A moment hierarchy for Mn₈Cu₆ as a rhombic dodecahedron

Sites 1, 3, 5, 7, 9, 11, 13, 14 are Mn²⁺ (s = 5/2); sites 2, 4, 6, 8, 10, 12 are Cu²⁺ (s = 1/2). H = Σ J Sᵢ·Sⱼ over 24 bonds (model values, cm⁻¹):
J = 10 on the path 1–2–…–13, 1–4, 1–6, 2–7, 2–13, 3–12, 4–11, 5–10, 6–9, 8–13, 8–14, 10–14, 12–14
It has 1.1×10⁸ states and 48 site symmetries. Enclose its ground-state energy E₀.

Bounds are rounded outwards (lower ones down, upper ones up). Gaps and percentages come from the printed bounds.

Luttinger–Tisza. As a matrix, J + diag(μ) ⪰ 0 for μ = 8.8 on {1,3,5,7,9,11,13,14} and 136.6 on {2,4,6,8,10,12}. Then H + ½Σ μSᵢ² is a sum of squares, and E₀ ≥ −½Σ μ s(s+1) = −½(8×8.8×8.75 + 6×136.6×0.75) ≥ −615.35. With s² instead, unentangled states have ⟨H⟩ ≥ −322.45.

Or split H into solvable pieces and their symmetry images, and add up the minima. S(A) sums the spins on the sites A:
  10 S₂·S(1,3,7,13) ≥ −10×(1/2)×(10 + 1) = −55 [6 images]
So E₀ ≥ −6×55 = −330. Luttinger–Tisza's optimum would make 10 S₂·S(1,3,7,13) ≈ −102, below its minimum.

From above, couple spins of sizes a and b to c (a ⊗ b → c), step by step. In a coupled state Sᵢ acts as gᵢS(A) (projection theorem), with g = 1 at first. Joining A to B adds the energy K times the product S(A)·S(B), where K = Σ J gᵢgⱼ over the bonds between them:
  Align S(1,3,5,11) to 10: g = 1/4.
  Align S(2,6,10,12) to 2: g = 1/4.
  Align S(7,9,13,14) to 10: g = 1/4.
  S(7,9,13,14) with S₈, 10 ⊗ 1/2 → 19/2: product (99.75 − 110 − 0.75)/2 = −5.5, K = 4×10×(1/4) = 10, energy −55; g scales by (110 − 5.5)/99.75 = 22/21 and −1/21.
  S(1,3,5,11) with S₄, 10 ⊗ 1/2 → 19/2: product (99.75 − 110 − 0.75)/2 = −5.5, K = 4×10×(1/4) = 10, energy −55; g scales by (110 − 5.5)/99.75 = 22/21 and −1/21.
  S(1,3,4,5,11) with S(7,8,9,13,14), 19/2 ⊗ 19/2 → 19: product (380 − 99.75 − 99.75)/2 = 90.25, K = 0, energy 0; g scales by 1/2 and 1/2.
  S(1,3,4,5,7,8,9,11,13,14) with S(2,6,10,12), 19 ⊗ 2 → 17: product (306 − 380 − 6)/2 = −40, K = 16×10×(11/84)×(1/4) = 110/21, energy −4400/21.
So E₀ ≤ −2×55 − 4400/21 = −6710/21, with S = 17.

Matrix-product states of spin 17 keeping 10, 30 and 89 multiplets (2 s) certify E₀ ≤ −328.37, −328.686 and −328.690. From below, minimize ⟨H⟩ over moments that obey ⟨O†O⟩ ≥ 0 for O in a growing span of operators, and two commutator conditions that any ground state meets. Quadratics are Sᵢ·Sⱼ, Sᵢ×Sⱼ and the symmetric traceless tensors SᵢᵃSⱼᵇ (also with i = j). Gaps are relative to the best trial energy, −328.690:
  the identity and the 14 spins, which is Luttinger–Tisza with the best μ (7 moments, <0.1 s): E₀ ≥ −614.82, gap 87%
  + quadratics on the 24 bonds (39 moments, <0.1 s): E₀ ≥ −345.92, gap 5.2%
  + quadratics on 60 pairs within distance 2 (112 moments, 0.2 s): E₀ ≥ −328.99, gap 0.091%
  + quadratics on all 91 pairs (125 moments, 0.2 s): E₀ ≥ −328.80, gap 0.033%
  + ⟨[H, Sᵢ·Sⱼ×Sₖ]⟩ = 0 (125 moments, 0.1 s): E₀ ≥ −328.782, gap 0.028%
  + ⟨[O†, [H, O]]⟩ ≥ 0 (125 moments, 0.6 s): E₀ ≥ −328.740, gap 0.015%
  + Sᵢ(Sⱼ·Sₖ) and Sᵢ·Sⱼ×Sₖ on connected sites (535 moments, 1 s): E₀ ≥ −328.696, gap 0.0018%
So −23.4783 ≤ E₀/14 ≤ −23.4778. Entanglement gains at least −322.45 + 328.69 = 6.24 cm⁻¹, and the enclosure's width, 0.006, is 0.096% of that.

The quadratics gain 286.02 in reaching −328.80. That bound falls to −331.85 (1% of the gain lost) without Sᵢ·Sⱼ, falls to −338.13 (3% of the gain lost) without Sᵢ×Sⱼ and barely changes without the tensors.

Uncertified mean ⟨Sᵢ·Sⱼ⟩ in the last relaxation (trial state in brackets):
  distance 1: −1.37 (−1.37) on 24 pairs like 1–2
  distance 2: 6.20 (6.20) on 12 pairs like 1–3, 6.15 (6.15) on 12 pairs like 1–9, 0.23 (0.23) on 12 pairs like 2–4
  distance 3: −1.14 (−1.14) on 24 pairs like 1–8
  distance 4: 6.10 (6.10) on 4 pairs like 1–14, 0.21 (0.21) on 3 pairs like 2–10

With ⟨H⟩ at most the trial energy, quadratics and commutators certify that in any ground state ⟨Sᵢ·Sⱼ⟩, averaged over the 12 pairs like 1–3, is in [6.19, 6.21], out of [−8.75, 6.25]. Likewise 305.8 ≤ S(S+1) ≤ 306.1, so the total spin is 17. As no loop is frustrated, Lieb–Mattis agrees.